Stretching zero-point energy of CNO⁻

Consider the 2 bonds of CNO⁻, leaving out all other motion: 1 is C–N (1.177 Å, a = 2.28 Å⁻¹); 2 is N–O (1.267 Å, a = 2.6 Å⁻¹). With Δrᵢ a bond's extension and aᵢ its Morse parameter, let xᵢ = aᵢΔrᵢ ∈ ℝ, pᵢ = −i∂/∂xᵢ and yᵢ = 1 − exp(−xᵢ). Wilson's kinetic matrix and B3LYP/def2-TZVPPD force constants, rounded and without couplings under 0.4%, give symmetric matrices g and f. In cm⁻¹, H = p·gp + y·fy, with

p·gp = 13.56p₁² + 15.26p₂² − 14.27p₁p₂,
y·fy = 76500y₁² + 28190y₂² + 5910y₁y₂.

Bound its lowest eigenvalue E. All claims are about this model, not about experiment.

Bounds, including any figure marked "at least" or "at most", are rounded outwards (lower ones down, upper ones up); within lower bounds, ε and d·η/2 are rounded up, and the bonds' energies down, while the full N is shrunk slightly. The percentages below come from the printed numbers.

Uncoupled, each bond would be a Morse oscillator with energy √(gᵢᵢfᵢᵢ) − gᵢᵢ/4, in all 1015.109 + 652.066 = 1667.175. Since |2gᵢⱼpᵢpⱼ| ≤ ε(gᵢᵢpᵢ² + gⱼⱼpⱼ²) for ε = |gᵢⱼ|/√(gᵢᵢgⱼⱼ), and likewise for f, paying for the cross terms leaves the shares (0.503, 0.503) of the gᵢᵢ and (0.936, 0.936) of the fᵢᵢ. So E ≥ 697.14 + 448.11 = 1145.25, and with one quantum in bond 2 the next level is at least 2029.97.

Completing a square with any vector field F(x) gives p·gp ≥ div F − F·g⁻¹F. Take F = N(y − η) for a matrix N with diagonal d, so that div F = Σdᵢ(1 − yᵢ), and put η = f⁻¹d/2. What remains is a quadratic form, and

E ≥ tr N − d·η/2 whenever f − Nᵀg⁻¹N ⪰ 0.

For N = diag(786.2, 447.7) that matrix has the pivots 16000, 4.04, and E ≥ 1233.9 − 3.58. The choice N = √(gf) makes the matrix vanish. Its trace is half the sum of the harmonic frequencies 1089.9, 2124.5, which before their rounding is at least 1607.20. It has d = (992.49, 614.71) and η = (0.00609, 0.0103), whose unrounded values give d·η/2 ≤ 6.18. A rounded version that passes the test exactly is N = [992.48, −100.21; −311.56, 614.71], which gives 1601.01.

From above, take the product of exp(−bᵢ(1 − mᵢ)xᵢ + bᵢyᵢ), with b = (75.11, 42.98) and means ⟨y⟩ = m = (0.00623, 0.011). Its energy is 830.40 (kinetic) + 830.42 (variances) + 6.79 (m·fm). Ritz's method multiplies it by polynomials in y. Each distance below is to the best opposite bound, 1601.235 or 1601.259, relative to the anharmonic correction 6.18.

method | bound | distance | time
N diagonal | ≥ 1230.32 | 6000% | 30 ms
N full (4 entries) | ≥ 1601.02 | 3.9% | 2 ms
degree 0 (1 function) | ≤ 1667.7 | 1080% | 10 ms
degree 2 (6 functions) | ≤ 1604.6 | 54% | 20 ms
degree 4 (15 functions) | ≤ 1601.48 | 4.0% | 20 ms
degree 6 (28 functions) | ≤ 1601.274 | 0.63% | 10 ms
degree 8 (45 functions) | ≤ 1601.259 | 0.39% | 20 ms

Temple's inequality, with the variance 9.723 at degree 8 and the next level's bound 2029.97, gives E ≥ 1601.235. That beats the full N. So 1601.235 ≤ E ≤ 1601.259 for CNO⁻, and the uncoupled value is too high by at least 65.

Relative to the diagonal, bonds 1 and 2 are coupled by −0.496 in g and 0.064 in f, and their y's have correlation −0.287 in the Ritz state. Ignoring it costs at most 380 from below (N diagonal) and at most 67 from above (a product).

Gaps and ratios use the printed bounds unless stated. Intermediate decimals and uncertified values are each rounded from full precision. The final lower bound is from Temple's inequality. The rounded N that is printed proves less.